The Hartree–Fock weight in SiO₂, from energy moments

SiO₂ is linear, in the order O–Si–O along z. It has O–Si = 1.52 Å. Ĥ is the Coulomb Hamiltonian of 12 electrons (18 more are frozen) in 10 orbitals: 5σg² 4σu² 2πu⁴ 1πg⁴ of Hartree–Fock (RHF) in cc-pVDZ, and the 4 virtual combinations closest to the STO-3G space. Its rounded integrals define a finite-basis problem, not the continuum one. Energies are in mEh, with totals counted from E(RHF) = −438.629 Eh. The Fock levels are 5σg −646 (74% on O), 4σu −559 (88% on O), 2πu −544 (73% on O), 1πg −499 (100% on O), 6σg 159 (57% on Si), 3πu 204 (74% on Si) and 5σu 866 (66% on Si). Percentages are uncertified weights of orbitals on sets of like atoms and, below, of vectors in excitations i → a of the RHF determinant (only the largest are listed).

ψ is the lowest of 1844 ¹Ag states (in D₂h), with energy E₀. Bound w = |⟨Φ|ψ⟩|², for the RHF determinant Φ, from its Lanczos coefficients a_k (diagonal) and b_k, which encode its energy moments, and a sharp floor under the second level. Bounds are rounded outwards. Widths are taken from the printed bounds; other table entries, intermediate steps and diagnostics use unrounded values.

As exceptions, (V/D)², the share of the variance and the share of the slack come from the printed numbers.

The second ¹Ag level (79% 2πu → 3πu), rounded down, is β = 278. A verified Cholesky factorization of Ĥ − β plus a rank-one term proves that only ψ lies below it (this step needs the whole matrix, and is not timed below). So w is Φ's whole weight below 278. These are the heaviest excitations in ψ, each with the norm V and mean energy D of its part of ĤΦ, and the first-order weight (V/D)² (all uncertified):
excitation | coupling V | energy D | (V/D)² | weight in ψ
4σu 1πg → 6σg 3πu | 171 | 1132 | 0.023 | 0.022
1πg² → 3πu² | 150 | 1165 | 0.017 | 0.013
5σg 2πu → 6σg 3πu | 142 | 1188 | 0.014 | 0.010
2πu² → 3πu² | 146 | 1182 | 0.015 | 0.0099
2πu → 3πu | 0 | – | 0 | 0.0077

Their V² make up 66% of the variance, b₁² = 374.55². With a₁ = 0, Cantelli's inequality gives w ≥ 278²/(278² + 374.55²) ≈ 0.355. Next, a₂ = 1607.86, so the Ritz values are 803.93 ∓ √(803.93² + 374.55²) = −82.97 and 1690.83. As E₀ is below the first, averaging (Ĥ − 1690.83)² in Φ gives w ≤ (374.55² + 1690.83²)/1773.80² ≈ 0.954 (Gauss). For the other side, the pivots of the Lanczos matrix minus β start from d₁ = −278, with d₂ = 1607.86 − 278 + 374.55²/278 = 1834.5. Closing the chain with a* = β + b₂²/d₂ = 278 + 919.38²/1834.5 = 738.8 makes β an eigenvalue, with the levels −166.8, 278 and 2235.4 (Gauss–Radau) and the lowest eigenvector (1, −0.4453, 0.4521). No spectrum with these moments has less weight below β (Chebyshev–Markov–Stieltjes), so w ≥ 1/(1 + 0.4453² + 0.4521²) ≈ 0.712.

Repeating this for 10 steps (12 ms to find a_k and b_k), the lowest levels also enclose E₀ (Lehmann, Ritz). The last column uses the uncertified w = 0.90723:
k | a_k | b_k | d_k | a* | E₀ ≥ | E₀ ≤ | w ≥ | w ≤ | width/(1 − w)
1 | 0 | 375 | −278 | −227 | −504.7 | 0 | 0.355 | 1 | 7.0
2 | 1608 | 919 | 1834 | 739 | −166.8 | −82.9 | 0.712 | 0.954 | 2.6
3 | 3110 | 1593 | 2371 | 1349 | −120.4 | −97.3 | 0.842 | 0.932 | 0.97
4 | 3787 | 2026 | 2438 | 1962 | −110.3 | −101.7 | 0.881 | 0.922 | 0.44
5 | 4152 | 2038 | 2190 | 2174 | −107.4 | −103.8 | 0.895 | 0.915 | 0.22
6 | 4431 | 2340 | 2257 | 2704 | −106.5 | −104.7 | 0.900 | 0.911 | 0.12
7 | 6370 | 2829 | 3666 | 2461 | −105.86 | −105.14 | 0.9037 | 0.9090 | 0.057
8 | 4691 | 2129 | 2230 | 2311 | −105.65 | −105.34 | 0.9052 | 0.9078 | 0.028
9 | 6818 | 2241 | 4507 | 1392 | −105.483 | −105.397 | 0.90660 | 0.90740 | 0.0086
10 | 4041 | 1603 | 2649 | 1248 | −105.435 | −105.412 | 0.90705 | 0.90728 | 0.0025

At k = 3, 72% of the slack is in the lower bound, whose spectrum puts 0.12 at 278. The true second level has no weight, and the heaviest excited levels have 0.033 at 460 (45% 2πu → 3πu), 0.0091 at 1021 (21% 5σg 2πu → 6σg 3πu) and 0.015 at 1113 (26% 4σu → 5σu), uncertified. Lowering β to 86 or −29 would leave w ≥ 0.670 or 0.241. Knowing E₀ = −105.42 would give Eckart's w ≥ 278/383.42 ≈ 0.725, and Gordon's w ≤ 1/(1 + (105.42/374.55)²) ≈ 0.927, and then [0.875, 0.915] at k = 2, [0.897, 0.911] at k = 3 and [0.9033, 0.9084] at k = 4.

Varying O–Si, with new orbitals each time:
O–Si | b₁ | a₂ | b₂ | β | w ≥ (Cantelli) | w at k = 2 | w later | heaviest excitation
1.30 Å | 321 | 1796 | 858 | 397 | 0.605 | [0.864, 0.971] | [0.9475, 0.9512] at k = 6 | 1.2% 1πg² → 3πu²
1.52 Å | 375 | 1608 | 919 | 278 | 0.355 | [0.712, 0.954] | [0.9052, 0.9078] at k = 8 | 2.2% 4σu 1πg → 6σg 3πu
1.80 Å | 404 | 1293 | 875 | 86 | 0.043 | [0.346, 0.924] | [0.8070, 0.8111] at k = 10 | 4.1% 4σu 1πg → 6σg 3πu
2.10 Å | 340 | 934 | 676 | −60 | none | [0.023, 0.905] | [0.6187, 0.6218] at k = 15 | 11% 2πu → 3πu
2.40 Å | 252 | 769 | 484 | −112 | none | [0, 0.919] | [0.3845, 0.3910] at k = 20 | 17% 2πu → 3πu

So w falls at each step from 1.30 Å to 2.40 Å.